A moment hierarchy for spins 3/2 on a trivalent cage of 6 quadrilaterals and 3 hexagons

All 14 sites have spin s = 3/2. H = Σ J Sᵢ·Sⱼ over 21 bonds:
J = 1 on the path 1–2–…–14, 1–8, 1–10, 2–7, 3–12, 4–13, 5–14, 6–9, 11–14
It has 2.7×10⁸ states and 12 site symmetries. Enclose its ground-state energy E₀.

Bounds, including those in the coupled state's steps, are rounded outwards (lower ones down, upper ones up). Gaps and percentages come from the printed bounds.

Luttinger–Tisza. The matrix J has det(x − J) = (x + 3)(x − 3)(x² + 2x − 1)(x² − 2x − 1)(x² + x − 1)²(x² − x − 1)². Its lowest eigenvalue is −3, so J + μ ⪰ 0 for μ = 3. Then H + ½Σ μSᵢ² is a sum of squares, and E₀ ≥ −½Σ μ s(s+1) = −½(14×3×3.75) ≥ −78.750. With s² instead, unentangled states have ⟨H⟩ ≥ −47.250.

Or split H into solvable pieces and their symmetry images, and add up the minima. S(A) sums the spins on the sites A:
  0.5 S₁·S(2,8,10) ≥ −0.5×(3/2)×(9/2 + 1) = −4.125 [6 images]
  0.5 S₂·S(1,3,7) ≥ −0.5×(3/2)×(9/2 + 1) = −4.125 [6 images]
  0.5 S₈·S(1,7,9) ≥ −0.5×(3/2)×(9/2 + 1) = −4.125; likewise S₁₃·S(4,12,14)
Pairs in several pieces get their full J: 2×0.5 = 1 on 1–2, 1–8, 2–3 (and pairs equivalent by symmetry). So E₀ ≥ −6×4.125 − 6×4.125 − 2×4.125 = −57.75. Luttinger–Tisza's optimum would make 0.5 S₁·S(2,8,10) ≈ −5.6, below its minimum.

From above, couple spins of sizes a and b to c (a ⊗ b → c), step by step. In a coupled state Sᵢ acts as gᵢS(A) (projection theorem), with g = 1 at first. Joining A to B adds the energy K times the product S(A)·S(B), where K = Σ J gᵢgⱼ over the bonds between them:
  Align S(1,9) to 3: g = 1/2.
  Align S(2,6,8) to 9/2: g = 1/3.
  Align S(3,5,13) to 9/2: g = 1/3.
  Align S(12,14) to 3: g = 1/2.
  S(3,5,13) with S₄, 9/2 ⊗ 3/2 → 3: product (12 − 24.75 − 3.75)/2 = −8.25, K = 3×1×(1/3) = 1, energy −8.25; g scales by (24.75 − 8.25)/12 = 11/8 and −3/8.
  S(2,6,8) with S₇, 9/2 ⊗ 3/2 → 3: product (12 − 24.75 − 3.75)/2 = −8.25, K = 3×1×(1/3) = 1, energy −8.25; g scales by (24.75 − 8.25)/12 = 11/8 and −3/8.
  S(3,4,5,13) with S₁₁, 3 ⊗ 3/2 → 9/2: product (24.75 − 12 − 3.75)/2 = 4.5, K = 0, energy 0; g scales by (12 + 4.5)/24.75 = 2/3 and 1/3.
  S(2,6,7,8) with S₁₀, 3 ⊗ 3/2 → 9/2: product (24.75 − 12 − 3.75)/2 = 4.5, K = 0, energy 0; g scales by (12 + 4.5)/24.75 = 2/3 and 1/3.
  S(1,9) with S(2,6,7,8,10), 3 ⊗ 9/2 → 3/2: product (3.75 − 12 − 24.75)/2 = −16.5, K = 4×1×(11/36)×(1/2) + 2×1×(1/3)×(1/2) = 17/18, energy −187/12; g scales by (12 − 16.5)/3.75 = −6/5 and 11/5.
  S(1,2,6…10) with S(3,4,5,11,13), 3/2 ⊗ 9/2 → 3: product (12 − 3.75 − 24.75)/2 = −8.25, K = 2×1×(11/36)×(121/180) + 1×(1/3)×(11/15) = 2123/3240, energy < −5.4057; g scales by (3.75 − 8.25)/12 = −3/8 and 11/8.
  S(1…11,13) with S(12,14), 3 ⊗ 3 → 0: product (0 − 12 − 12)/2 = −12, K = 4×1×(121/288)×(1/2) + 2×1×(11/24)×(1/2) = 187/144, energy −187/12.
So E₀ ≤ −2×8.25 − 2×187/12 − 5.4057 < −53.072, with S = 0.

Matrix-product states of spin 0 keeping 10, 30, 100 and 300 multiplets (5 s) certify E₀ ≤ −55.268, −55.454, −55.457 and −55.457. From below, minimize ⟨H⟩ over moments that obey ⟨O†O⟩ ≥ 0 for O in a growing span of operators, and two commutator conditions that any ground state meets. Quadratics are Sᵢ·Sⱼ, Sᵢ×Sⱼ and the symmetric traceless tensors SᵢᵃSⱼᵇ (also with i = j). Gaps are relative to the best trial energy, −55.457:
  the identity and the 14 spins, which is Luttinger–Tisza with the best μ (15 moments, <0.1 s): E₀ ≥ −78.750, gap 42%
  + quadratics on the 21 bonds (115 moments, 0.1 s): E₀ ≥ −56.179, gap 1.3%
  + quadratics on 51 pairs within distance 2 (328 moments, 0.3 s): E₀ ≥ −55.829, gap 0.67%
  + quadratics on all 91 pairs (444 moments, 0.6 s): E₀ ≥ −55.689, gap 0.42%
  + ⟨[H, Sᵢ·Sⱼ×Sₖ]⟩ = 0 (444 moments, 0.5 s): E₀ ≥ −55.685, gap 0.41%
  + ⟨[O†, [H, O]]⟩ ≥ 0 (444 moments, 2 s): E₀ ≥ −55.615, gap 0.28%
  + Sᵢ(Sⱼ·Sₖ) and Sᵢ·Sⱼ×Sₖ on connected sites (1629 moments, 7 s): E₀ ≥ −55.488, gap 0.056%
So −3.9635 ≤ E₀/14 ≤ −3.9612. Entanglement gains at least −47.25 + 55.457 = 8.207, and the enclosure's width, 0.031, is 0.38% of that.

The quadratics gain 23.061 in reaching −55.689. That bound falls to −57.447 (8% of the gain lost) without Sᵢ·Sⱼ, falls to −67.242 (50% of the gain lost) without Sᵢ×Sⱼ and falls to −55.693 (under 1% of the gain lost) without the tensors.

Uncertified mean ⟨Sᵢ·Sⱼ⟩ in the last relaxation (trial state in brackets), for 64 of the 91 pairs:
  distance 1: −2.64 (−2.64) on 12 pairs like 1–2, −2.67 (−2.67) on 6 pairs like 1–8, −2.57 (−2.57) on 3 pairs like 2–3
  distance 2: 1.96 (1.96) on 12 pairs like 1–3, 2.15 (2.15) on 6 pairs like 1–7, 2.04 (2.05) on 6 pairs like 2–6, 2.13 (2.13) on 6 pairs like 2–8
  distance 3: −1.85 (−1.85) on 6 pairs like 1–4
  distance 4: 1.86 (1.86) on 6 pairs like 1–5
  distance 5: −1.75 (−1.76) on 8–13
The pieces' gap of 4.1% arises as the trial state's unrounded correlations give 0.5 S₁·S(2,8,10) ≈ −3.98 against −4.125, 0.5 S₂·S(1,3,7) ≈ −3.93 against −4.125 and 0.5 S₈·S(1,7,9) ≈ −4.01 against −4.125.

With ⟨H⟩ at most the trial energy, quadratics and commutators certify that in any ground state ⟨Sᵢ·Sⱼ⟩, averaged over the 3 pairs like 2–3, is in [−2.65, −2.47], below the unentangled limit −2.25. Likewise S(S+1) ≤ 0.9, so the total spin is 0. As no loop is frustrated, Lieb–Mattis agrees.